Two electrons and a fixed charge of −0.5 in a trap, lowest ¹Pᵉ state: a lower bound from the local energy, built term by term

Electrons 1 and 2 move around a fixed centre of charge −0.5. Their distances from it are a and b, and from each other u, and ∇ acts on the coordinates of both. A harmonic trap of frequency 0.3 pulls both towards the centre. E is the lowest level with orbital angular momentum 1 and even parity whose spatial wave function is symmetric in 1 and 2. In atomic units
  H = −∇²/2 + V, with V = 1/(2a) + 1/(2b) + 1/u + 9a²/200 + 9b²/200.
A large variational calculation gives E ≈ 2.693784 (computed). The task is to prove a lower bound without a basis set.

Use Hylleraas's coordinates s = a + b, t = a − b and u. Let p = ab, and let c = (a² + b² − u²)/(2ab) be the cosine of the angle at the centre. So V = 1/u + s/(2p) + 9s²/400 + 9t²/400, and the configurations are |t| ≤ u ≤ s. The Cartesian coordinates x₁, y₁, x₂, y₂ are measured from the centre. The lowest state with angular momentum 0 about the z axis is unique and has no nodes beyond those that its symmetry forces, so it is χ times a function of s, t and u that is even in t, where χ = (x₁y₂ − y₁x₂)st. As ∇²χ = 0, ∇²(χf) = χΔf, where Δf = ∇²f + 2∇χ·∇f/χ. Then
  |∇s|² = 2, |∇t|² = 2, |∇u|² = 2, ∇s·∇t = 0, ∇s·∇u = s(1 − c)/u, ∇t·∇u = t(1 + c)/u, Δs = 4/s + 4s/p, Δt = 4/t − 4t/p, Δu = 12/u.

The local energy of φ = χ exp(−S) is
  W = Hφ/φ = V + ΔS/2 − |∇S|²/2.
For any state ψ of this form, integration by parts gives ⟨ψ|H − W|ψ⟩ = ∫|∇ψ − ψ∇φ/φ|²/2 ≥ 0, so E ≥ inf W (Barta's inequality). Here S must be finite inside the region. It may have cusps, but no kink across a surface, which would add a delta function to W. W is concave in the coefficients of S, so optimizing them is a convex problem with one constraint for each configuration, and only a few constraints are active. Adding a multiple of f to S changes W at the rate Δf/2 − ∇S·∇f. It can raise the best bound by at most its coefficient times the sum of these rates, weighted by the active constraints' Lagrange multipliers. Limits are for ε → 0⁺. Where W diverges, the constraint is that its leading coefficient is not negative, and the rates are those of that coefficient. The rates use the printed coefficients. Multipliers and optimized values are only computed. The multipliers add up to 1, apart from those where W diverges, and negligible ones are left out. “Proved” means that W ≥ the bound, with its denominators cleared, was verified rigorously for all configurations by Bernstein subdivision. Proved bounds are rounded down, and the gaps and their percentages come from the bounds and E as printed.

Start with S = αs + βu + γ(a² + b²), for which
  W = 2α/s + (6β + 1)/u + 10γ − β² + 2γa/s + 2γa/t + 2γb/s − 2γb/t + (4α + 1)s/(2p) + 9s²/400 + 9t²/400 − (α + γa + γb)² − (γa − γb)² − βs(1 − c)(α + γa + γb)/u − βt(1 + c)(γa − γb)/u.
With γ = 0.15, β = −0.08 and α = −0.09, E ≥ 2.642 is proved, which leaves a gap of 0.052 to the computed E.
At the optimum, the active constraints are:
  (1) s = 6.3, t = 0, u = 5 (105° apart as seen from the centre): multiplier 1
  (2) s = 1/ε, t = 0, u = 1/ε (both far away, in line on opposite sides of the centre): ε²W → 9/400 − γ², multiplier 13

Each new term comes from a scan of simple ones, with constants sized from the variational wave function. Every candidate in turn is added, with all the coefficients roughly optimized, and one is picked by how much of the gap it closes, with a penalty for a long Δf. The other candidates shown are sampled afterwards, favouring those that gain, but leaving out any that beat it or nearly tie. Pairs of the candidates shown are tried too, though some may be skipped. A pair is kept only if it looks clearly better than those tried that include the term picked and have no tiny coefficient. The search also tries dropping a term that it added earlier, or changing any constant in it. These tries are reported only when they are adopted.

Round 1. About 80 candidates are tried for a term δf, including these:
  f = t²/s, Δf = 12/s − 12t²/(sp).
  f = t²u/s², Δf = 4t²(3 + 2c)/(s²u) + 12u/s² + 4t²u/s⁴ − 16t²u/(s²p).
  f = t²/(5 + s + u), Δf = 12/(5 + s + u) − 8t²/(p(5 + s + u)) − 4t²/(s(5 + s + u)²) − 4t²(4 + c)/(u(5 + s + u)²) − 4st²/(p(5 + s + u)²) + 4st²(1 − c)/(u(5 + s + u)³) + 8t²/(5 + s + u)³.
  f = u²/(20 + s)², Δf = 28/(20 + s)² − 8s(1 − c)/(20 + s)³ − 8u²/(s(20 + s)³) − 8su²/(p(20 + s)³) + 12u²/(20 + s)⁴.
With all the coefficients optimized again:
  f | rates at (1), (2) | weighted sum | best δ | bound
  t²/s | 0.95, 0 | 0.95 | 0.038 | 2.677
  t²u/s² | 0.76, 0 | 0.76 | 0.034 | 2.668
  t²/(5 + s + u) | 0.37, 0 | 0.37 | 0.089 | 2.675
  u²/(20 + s)² | 0.0015, 0 | 0.0015 | 2.4 | 2.646
Keep t²/s, so that S = αs + βu + γ(a² + b²) + δt²/s.
With δ = 0.038, γ = 0.15, β = −0.08 and α = −0.09, E ≥ 2.6759 is proved, which leaves a gap of 0.018.
At the optimum, the active constraints are:
  (1) s = 6.67, t = 2.47, u = 4.97 (88° apart as seen from the centre): multiplier 1
  (2) s = 1/ε, t = 0, u = 1/ε (both far away, in line on opposite sides of the centre): ε²W → 9/400 − γ², multiplier 2.9

Round 2. About 80 candidates are tried for a term ηf, including these:
  f = ln(30 + s + u), Δf = 4/(s(30 + s + u)) + 12/(u(30 + s + u)) + 4s/(p(30 + s + u)) − 4/(30 + s + u)² − 2s(1 − c)/(u(30 + s + u)²).
  f = t²/(200 + s²), Δf = 12/(200 + s²) − 8t²/(p(200 + s²)) − 12t²/(200 + s²)² − 8s²t²/(p(200 + s²)²) + 16s²t²/(200 + s²)³.
  f = t²/(30 + s + u), Δf = 12/(30 + s + u) − 8t²/(p(30 + s + u)) − 4t²/(s(30 + s + u)²) − 4t²(4 + c)/(u(30 + s + u)²) − 4st²/(p(30 + s + u)²) + 4st²(1 − c)/(u(30 + s + u)³) + 8t²/(30 + s + u)³.
  f = t²/(100 + u²), Δf = 12/(100 + u²) − 8t²/(p(100 + u²)) − 4t²(9 + 2c)/(100 + u²)² + 16t²u²/(100 + u²)³.
  f = t²/(20 + s), Δf = 12/(20 + s) − 8t²/(p(20 + s)) − 4t²/(s(20 + s)²) − 4st²/(p(20 + s)²) + 4t²/(20 + s)³.
  f = t²/(2 + s)², Δf = 12/(2 + s)² − 8t²/(p(2 + s)²) − 8t²/(s(2 + s)³) − 8st²/(p(2 + s)³) + 12t²/(2 + s)⁴.
With all the coefficients optimized again:
  f | rates at (1), (2) | weighted sum | best η | bound
  ln(30 + s + u) | −0.0026, 0 | −0.0026 | −5.0 | 2.6852
  t²/(200 + s²) | −0.0012, 0 | −0.0012 | −0.52 | 2.6771
  t²/(30 + s + u) | −0.0075, 0 | −0.0075 | −0.090 | 2.6772
  t²/(100 + u²) | −0.0040, 0 | −0.004 | −0.25 | 2.6775
  t²/(20 + s) | −0.0097, 0 | −0.0097 | −0.058 | 2.6771
  t²/(2 + s)² | 0.0031, 0 | 0.0031 | 0.36 | 2.6775
Keep ln(30 + s + u), so that S = αs + βu + γ(a² + b²) + δt²/s + η ln(30 + s + u).
With η = −5, δ = 0.037, γ = 0.1494, β = 0.038 and α = 0.028, E ≥ 2.685 is proved, which leaves a gap of 0.0088.
At the optimum, the active constraints are:
  (1) s = 6.68, t = 1.9, u = 4.92 (90° apart as seen from the centre): multiplier 0.997
  (2) s = 32.6, t = 25, u = 32.6 (in line on opposite sides of the centre): multiplier 0.003
  (3) s = ε + ε², t = ε, u = ε (both at the centre, in line on the same side of the centre): ε²W → 4α − 12δ + 2η/15 + 1, multiplier 0.031

Round 3. About 70 candidates are tried for a term ζf, including these:
  f = u², Δf = 28.
  f = t²/(20 + s)², Δf = 12/(20 + s)² − 8t²/(p(20 + s)²) − 8t²/(s(20 + s)³) − 8st²/(p(20 + s)³) + 12t²/(20 + s)⁴.
  f = u²/(20 + s)².
  f = u²/s, Δf = 4(6 + c)/s − 4u²/(sp).
  f = t²/(2 + s), Δf = 12/(2 + s) − 8t²/(p(2 + s)) − 4t²/(s(2 + s)²) − 4st²/(p(2 + s)²) + 4t²/(2 + s)³.
With all the coefficients optimized again:
  f | rates at (1), (2), (3) | weighted sum | best ζ | bound
  u² | 2.3, −610, 0 | 0.46 | no gain (meaning under about 1% of what is left to gain)
  t²/(20 + s)² | 0.0034, −0.066, 0 | 0.0032 | 1.4 | 2.6872
  u²/(20 + s)² | 0.0024, −0.092, 0 | 0.0021 | 1.3 | 2.6875
  u²/s | 0.26, −9.9, −4 | 0.11 | 0.012 | 2.6863
  t²/(2 + s) | 0.29, −6.7, 0 | 0.27 | 0.017 | 2.6874
Keep u²/(20 + s)², so that S = αs + βu + γ(a² + b²) + δt²/s + η ln(30 + s + u) + ζu²/(20 + s)².
With ζ = 1.3, η = −5, δ = 0.038, γ = 0.1494, β = 0.019 and α = 0.032, E ≥ 2.6873 is proved, which leaves a gap of 0.0065.
At the optimum, the active constraints are:
  (1) s = 6.4, t = 1.6, u = 4.4 (83° apart as seen from the centre): multiplier 0.795
  (2) s = 7.72, t = 3.96, u = 7.72 (in line on opposite sides of the centre): multiplier 0.2
  (3) s = 22.2, t = 17, u = 22.2 (in line on opposite sides of the centre): multiplier 0.005
  (4) s = ε + ε², t = ε, u = ε (both at the centre, in line on the same side of the centre): ε²W → 4α − 12δ + 2η/15 + 1, multiplier 0.016

Round 4. About 70 candidates are tried for a term κf, including these:
  f = t²/(2 + u)², Δf = 12/(2 + u)² − 8t²/(p(2 + u)²) − 8t²(4 + c)/(u(2 + u)³) + 12t²/(2 + u)⁴.
  f = t²u/s, Δf = 2t²(7 + 3c)/(su) + 12u/s − 12t²u/(sp).
  f = t²/(20 + s²), Δf = 12/(20 + s²) − 8t²/(p(20 + s²)) − 12t²/(20 + s²)² − 8s²t²/(p(20 + s²)²) + 16s²t²/(20 + s²)³.
  f = t²/(5 + s + u).
With all the coefficients optimized again:
  f | rates at (1), (2), (3), (4) | weighted sum | best κ | bound
  t²/(2 + u)² | 0.075, −0.051, −0.073, 0 | 0.049 | 0.030 | 2.6883
  t²u/s | 2.7, −12, −200, 0 | −1.3 | −0.00030 | 2.6878
  t²/(20 + s²) | 0.058, −0.10, −0.10, 0 | 0.026 | 0.29 | 2.6889
  t²/(5 + s + u) | 0.21, −0.40, −2.5, 0 | 0.074 | 0.016 | 2.6880
Keep t²/(20 + s²), so that S = αs + βu + γ(a² + b²) + δt²/s + η ln(30 + s + u) + ζu²/(20 + s)² + κt²/(20 + s²).
With κ = 0.3, ζ = 1.3, η = −6, δ = 0.01, γ = 0.1486, β = 0.043 and α = 0.0606, E ≥ 2.6888 is proved, which leaves a gap of 0.0050.
At the optimum, the active constraints are:
  (1) s = 6.44, t = 2.09, u = 4.34 (77° apart as seen from the centre): multiplier 0.75
  (2) s = 6.73, t = 3.36, u = 6.73 (in line on opposite sides of the centre): multiplier 0.22
  (3) s = 16, t = 0, u = 16 (in line on opposite sides of the centre): multiplier 0.03

Round 5. The term t²/s now adds little, as the others alone can reach 2.6888.
Drop it, so that S = αs + βu + γ(a² + b²) + η ln(30 + s + u) + ζu²/(20 + s)² + κt²/(20 + s²).
With κ = 0.39, ζ = 1.3, η = −5.8, γ = 0.1488, β = 0.038 and α = 0.0554, E ≥ 2.6887 is proved, which leaves a gap of 0.0051.
At the optimum, the active constraints are:
  (1) s = 6.56, t = 1.8, u = 4.36 (78° apart as seen from the centre): multiplier 0.73
  (2) s = 6.24, t = 3.41, u = 6.24 (in line on opposite sides of the centre): multiplier 0.23
  (3) s = 10, t = 0, u = 10 (in line on opposite sides of the centre): multiplier 0.03
  (4) s = 20, t = 0, u = 20 (in line on opposite sides of the centre): multiplier 0.01

Round 6. About 70 candidates are tried for a term δf, including these:
  f = 1/(5 + s + u), Δf = −4/(s(5 + s + u)²) − 12/(u(5 + s + u)²) − 4s/(p(5 + s + u)²) + 8/(5 + s + u)³ + 4s(1 − c)/(u(5 + s + u)³).
  f = u³/(20 + s)², Δf = 48u/(20 + s)² − 12su(1 − c)/(20 + s)³ − 8u³/(s(20 + s)³) − 8su³/(p(20 + s)³) + 12u³/(20 + s)⁴.
  f = u².
  f = t²/(5 + s + u).
  f = su, Δf = 2s(7 − c)/u + 4u/s + 4su/p.
  f = t²/(2 + s)².
The rates are left out, because not all their weighted sums are reliable.
With all the coefficients optimized again:
  f | best δ | bound
  1/(5 + s + u) | 0.41 | 2.6891
  u³/(20 + s)² | −0.062 | 2.6902
  u² | −0.0020 | 2.6904
  t²/(5 + s + u) | 0.0069 | 2.6889
  su | no gain
  t²/(2 + s)² | no gain
Keep u², so that S = αs + βu + γ(a² + b²) + η ln(30 + s + u) + ζu²/(20 + s)² + κt²/(20 + s²) + δu².
With δ = −0.002, κ = 0.38, ζ = 2.1, η = −7.9, γ = 0.149, β = 0.0972 and α = 0.1062, E ≥ 2.6902 is proved, which leaves a gap of 0.0036.

In all, S = 0.1062s + 0.0972u + 0.149(a² + b²) − 7.9 ln(30 + s + u) + 2.1u²/(20 + s)² + 0.38t²/(20 + s²) − 0.002u²
gives E ≥ 2.6902. The gap is 6.9% of the first one. Optimized, all the terms give 2.6904, and leaving out one that was added earlier would give:
  without ln(30 + s + u): 2.6786
  without u²/(20 + s)²: 2.6876
  without t²/(20 + s²): 2.655